A one-dimensional cluster A₂B₂ with contact forces

The real line holds two bosons A of mass 5 and two bosons B of mass 3. H = Σpᵢ²/2mᵢ + Σgᵢⱼδ(xᵢ − xⱼ) over six pairs (ħ = 1), where g(AA) = 0, g(AB) = −2 and g(BB) = −1. Is A₂B₂ stable, and where is the bottom E of its spectrum?

Decimal bounds, including those on the margin of stability, are rounded outwards (lower ones down, upper ones up). Percentages come from the printed bounds.

A pair of reduced mass μ has the cusp exp(−κ|x|), with κ = −μg: κ(AA) = 0 × 5/2 = 0, κ(AB) = 2 × 15/8 = 15/4 and κ(BB) = 1 × 3/2 = 3/2. So AB is bound at −½ × 15/4 × 2 = −15/4 and B₂ is bound at −½ × 3/2 × 1 = −3/4.

Hall–Post: the internal kinetic energy is the sum of the pairs' relative ones with weights (mᵢ + mⱼ)/16, and each weight divides that pair's energy. That gives E ≥ −4 × (15/4)/(1/2) − (3/4)/(3/8) = −32.

Barta: E is at least the least Hψ/ψ of any positive ψ. The product ψ of the six cusps cancels every δ, and decays in each gap at the rate a = Σκ of the pairs spanning it. With vᵢ = −∂ᵢ ln ψ/mᵢ, the four orderings up to reflection have
ordering | a | v | Hψ/ψ = −Σ½mv² | probability
AABB | 15/2, 15, 9 | −3/2, −3/2, 2, 3 | −45/8 − 45/8 − 6 − 27/2 = −123/4 | 36/157
ABAB | 15/2, 9, 9 | −3/2, −1/2, 0, 3 | −45/8 − 3/8 − 27/2 = −39/2 | 60/157
ABBA | 15/2, 9, 15/2 | −3/2, −1/2, 1/2, 3/2 | −45/8 − 3/8 − 3/8 − 45/8 = −12 | 36/157
BAAB | 9, 9, 9 | −3, 0, 0, 3 | −27/2 − 27/2 = −27 | 25/157
The least value, in AABB, proves E ≥ −123/4 = −30.7500. The probabilities go as 1/Πa, halved for ABBA and BAAB with no separate mirror image, and averaging gives E ≤ −3384/157 ≤ −21.5541.

The v need not be a gradient. Squaring ∂ᵢ + mᵢvᵢ proves E ≥ −max Σ½mv² whenever the separation speeds of two neighbours, before and after their exchange, add up to at least −2g: 0 for AA, 4 for AB and 2 for BB. The optimum rounds to this, with v reversed and negated in mirror images.
ordering | v | Σ½mv²
AABB | −1.28, −1.28, 1.63, 2.63 | 22.5527
ABAB | −1.86, −0.6, 0.49, 2.9 | 22.40425
ABBA | −2.09, −0.5, 0.5, 2.09 | 22.5905
BAAB | −2.74, 0, 0, 2.74 | 22.5228
In ABAB, for instance, AB has 1.26 + 2.74 = 4 with BAAB, BA has 1.09 + 2.91 = 4 with AABB and AB has 2.41 + 1.59 = 4 with ABBA. Hence E ≥ −22.5905.

For an upper bound, let the rate in a gap depend freely on the two groups that it separates: a = 8.5 for A–AB₂, 8.6 for B–A₂B, 14 for A₂–B₂ and 10 for AB–AB.
ordering | probability, rounded to sum to 1 | v | Σ½mv² | contacts Σga
AABB | 0.2631 | −1.7, −1.1, 1.8, 43/15 | 27.44 | −28 − 8.6 = −36.6
ABAB | 0.3684 | −1.7, −0.5, 0.28, 43/15 | 20.12 | −17 − 20 − 17.2 = −54.2
ABBA | 0.1864 | −1.7, −0.5, 0.5, 1.7 | 15.20 | −17 − 10 − 17 = −44
BAAB | 0.1821 | −43/15, −0.28, 0.28, 43/15 | 25.05 | −17.2 − 17.2 = −34.4
The unrounded entries give E ≤ −22.0365, and sums of 3, 8 and 24 such functions, with identical particles told apart and then symmetrized, give −22.1509, −22.1935 and −22.2058 (0.95 s).

Against E ≤ −22.2058, relative gaps are 44% for Hall–Post, 38% for Barta and 1.3% for the unrounded v, whose bound is −22.5003 (7 ms). Uncertified, the optimum's multipliers (and the trial state) give probability 0.350 (0.370) to ABAB, 0.305 (0.279) to AABB and 0.199 (0.184) to BAAB, the trial state's three likeliest orderings, while ⟨δ⟩ is 3.58 (3.92) for AA, 5.11 (5.04) for AB and 4.15 (4.12) for BB.

The same bound on the fragments gives thresholds of at least −10.3031 for A + AB₂, at least −8.4241 for B + A₂B, −15/2 for AB + AB and −3/4 for A₂ + B₂. So A₂B₂ is stable, by at least 11.9027, or about 54% of |E|.